Proving the ground-state spin of the dication of calicene as a site energy varies

The neutral parent is C₈H₆, with the SMILES C1=CC(=C2C=C2)C=C1. Its eight carbons, numbered in that order, have one π orbital each, and the nine bonds are 1–2–3–4–5–6, 7–8, 1–8, 3–7 and 4–6. The Hamiltonian is H = −t Σ hᵢⱼ + U Σ nᵢ↑nᵢ↓, where hᵢⱼ = Σσ (c†ᵢσ cⱼσ + h.c.) hops along a bond. Here t = 1 and U = 4, so energies are in units of t.

Let H(λ) be this Hamiltonian with the energy of atoms 2 and 7 lowered by λ. E(S) is the finite model's lowest energy with six electrons and total spin S. Which spin is lowest at each point of 1 ≤ λ ≤ 3?

Lower bounds are rounded down, intervals where the spin is proved are rounded inwards, and those that contain a crossing outwards. Percentages come from the printed intervals.

Values on a grid prove nothing in between, but each E is a minimum of functions linear in λ, and so is concave. It therefore lies above the chord through any two lower bounds, between their points, and below the straight line ⟨H(λ)⟩ of any one trial state, whose slope is that state's occupation of the shifted sites, with a minus sign. The lower bounds below come from verified Cholesky factorizations (the numbers of multiplets are 1176 for S = 0 and 1512 for S = 1; 6.1 s in all), and the lines from the lowest state at each point, rounded upwards.

λ | E(0) ≥ | line above E(0) | E(1) ≥ | line above E(1) | other spins ≥
1 | −8.5928 | −6.7108 − 1.8818λ | −8.7260 | −6.9083 − 1.8176λ | −7.0660
1.8 | −10.2261 | −6.2434 − 2.2125λ | −10.2459 | −6.6843 − 1.9785λ | −8.5682
1.88 | −10.4040 | −6.205 − 2.2334λ | −10.4048 | −6.6567 − 1.9936λ | −8.7228
2 | −10.6739 | −6.1437 − 2.265λ | −10.6454 | −6.6134 − 2.0159λ | −8.9562
3 | −13.0774 | −5.4313 − 2.5486λ | −12.7515 | −6.1664 − 2.195λ | −11.0082

The lines above E(0) from λ = 2 and 3 meet at λ ≈ 2.512, at a height of −11.8334. The nearest rival chord, under E(1), is at −11.7237 there and clears both ends too, so S = 0 on that whole interval. Between λ = 2 and 1.88, the chord under E(1) minus the line −6.1437 − 2.265λ above E(0) goes from 0.0283 to −0.0029, which gives S = 0 from 2 down to 1.892. The points were chosen one at a time, each near the middle of a long stretch that was still open. Using every interval's chords and the lines from its two ends, they decide this much:

point added | proved | share of the range left open
1 and 3 | S = 1 on (1, 1.31); S = 0 on (2.4, 3) | 55%
2 | S = 1 on (1, 1.55); S = 0 on (1.92, 3) | 19%
1.8 | S = 1 on (1, 1.874); S = 0 on (1.894, 3) | 1.0%
1.88 | S = 1 on (1, 1.8826); S = 0 on (1.8845, 3) | 0.095%

The triplet and the singlet cross somewhere in 1.8826 ≤ λ ≤ 1.8845. At λ = 1.88 their lines' slopes are −1.9936 and −2.2334, so raising λ favours the singlet.